Partition function of an Ising ferromagnet on a random graph

Spins σ = ±1 on sites a to l have H = −ΣJσσ′ over 23 bonds.
J = 1: ac, ah, be, bf, bk, ci, di, dk, eh, fg, fl, gh
J = 2: ad, al, bl, cd, cl, dh, ej, kl
J = 3: aj, bj, hl
Bound ln Z at kT = 4.

Bounds are rounded outwards (lower ones down, upper ones up), and the gaps between them come from the printed numbers.

As a trial state, keep only the tree aj, al, bj, cl, dh, di, ej, fl, gh, hl, kl. Correlations multiply along it, with t₁ = tanh(1/4) = 0.2449, t₂ = tanh(1/2) = 0.4621 and t₃ = tanh(3/4) = 0.6351, so the other bonds' J⟨σσ⟩ are: ac via l, t₂²; ad via lh, 2t₂²t₃; ah via l, t₂t₃; be via j, t₂t₃; bf via jal, t₁t₂t₃²; bk via jal, t₂²t₃²; bl via ja, 2t₂t₃²; cd via lh, 2t₂²t₃; ci via lhd, t₁t₂²t₃; dk via hl, t₂²t₃; eh via jal, t₂²t₃²; fg via lh, t₁²t₃. Gibbs–Bogoliubov adds (t₂² + 2t₂t₃ + t₁²t₃ + 5t₂²t₃ + 2t₂t₃² + t₁t₂²t₃ + t₁t₂t₃² + 2t₂²t₃²)/T to 12 ln 2 + 3 ln cosh(3/4) + 5 ln cosh(1/2) + 3 ln cosh(1/4), so ln Z ≥ 10.321. Retuning the tree's correlations gives 11.261, with al moving most, to 0.98.

If a random tree contains each bond with probability ρ, then H is the mean of tree models with couplings J/ρ, and convexity bounds ln Z from above. With the three trees
ac, aj, bf, bj, bk, cl, dh, di, ej, fg, hl
ad, ah, aj, al, be, cd, di, ej, fl, gh, kl
al, bj, bl, ci, cl, dk, eh, fl, gh, hl, kl
equally likely, ln Z ≤ 12 ln 2 + (17/3) ln cosh(3/4) + (4/3) ln cosh(3/2) + 2 ln cosh(9/8) + 2 ln cosh(3/8) ≤ 12.124. Weighting all spanning trees by Π|J| makes ρ = |J| times the effective resistance: it runs from about 0.24 on ah to about 0.66 on aj. The unrounded values give 12.110.

Any n sites can hold Σρ ≤ n − 1, and within that limit the best ρ evens out |J|/ρ. Taking the densest part each time, and then contracting it, gives the bonds among a, b, c, d, e, h, j, k, l, with Σ|J| = 31 for eight tree bonds; then the rest, with Σ|J| = 6 for three tree bonds. So ln Z ≤ 12 ln 2 + 8 ln cosh(31/32) + 3 ln cosh(1/2) ≤ 11.960, whatever the signs.

Splitting Z by the relative signs of some spins merges them into one, which feels the sum of their fields. Each line bounds one branch's ln Z with its own best ρ, after any constant ΣJσσ′/T among the merged spins.
d = l: field 4a + 2b + 4c + f + 5h + i + 3k; 11 ln 2 + 3 ln cosh(5/4) + 4 ln cosh(1) + 3 ln cosh(1/2) ≤ 11.628
d = −l: field −2b − f − h + i − k; 11 ln 2 + 3 ln cosh(3/4) + 2 ln cosh(5/8) + 3 ln cosh(1/2) + 2 ln cosh(3/8) ≤ 9.265
d = l = j: field 7a + 5b + 4c + 2e + f + 5h + i + 3k; 10 ln 2 + ln cosh(7/4) + ln cosh(3/2) + 2 ln cosh(5/4) + 2 ln cosh(1) + 3 ln cosh(1/2) ≤ 11.3730
d = l = −j: field a − b + 4c − 2e + f + 5h + i + 3k; 10 ln 2 + ln cosh(5/4) + ln cosh(1) + 4 ln cosh(3/4) + 3 ln cosh(1/2) ≤ 9.3945
d = −l = j: field 3a + b + 2e − f − h + i − k; 10 ln 2 + ln cosh(3/4) + 2 ln cosh(5/8) + 4 ln cosh(1/2) + 2 ln cosh(3/8) ≤ 8.1753
d = −l = −j: field −3a − 5b − 2e − f − h + i − k; 10 ln 2 + ln cosh(5/4) + 3 ln cosh(3/4) + 3 ln cosh(1/2) + 2 ln cosh(3/8) ≤ 8.8399
The table sums Z over these branches and those of further splits, giving each its own retuned tree for the lower bound. The spins are picked greedily for the upper bound, in an untimed search. Gaps are relative to ln Z − 12 ln 2, which by enumeration is 3.115.
spins merged | ln Z ≥ | ln Z ≤ | gap | time
dl | 11.333 | 11.718 | 12% | 0.1 s
dlj | 11.382 | 11.603 | 7.1% | 0.2 s
dljb | 11.397 | 11.530 | 4.3% | 0.3 s
dljbh | 11.403 | 11.483 | 2.6% | 0.5 s
dljbhf | 11.422 | 11.452 | 0.96% | 0.7 s
dljbhfc | 11.432 | 11.433 | 0.032% | 0.08 s

Of eight rings of 3 bonds, none is frustrated; of 14 rings of 4 bonds, none is frustrated. Enumeration gives the levels −37 (×2), −33 (×4), −31 (×4), −29 (×6), … and ln Z = 11.433. Bethe's choice ρ = 1 gives 10.425, which the bounds already show to be too low. At other temperatures, without branching, ln Z is bounded as follows.
T | tree ≥ | exact | reweighted ≤
16 | 8.42 | 8.47 | 8.58
8 | 8.78 | 8.97 | 9.32
2 | 19.55 | 19.58 | 19.74
1 | 37.73 | 37.73 | 37.76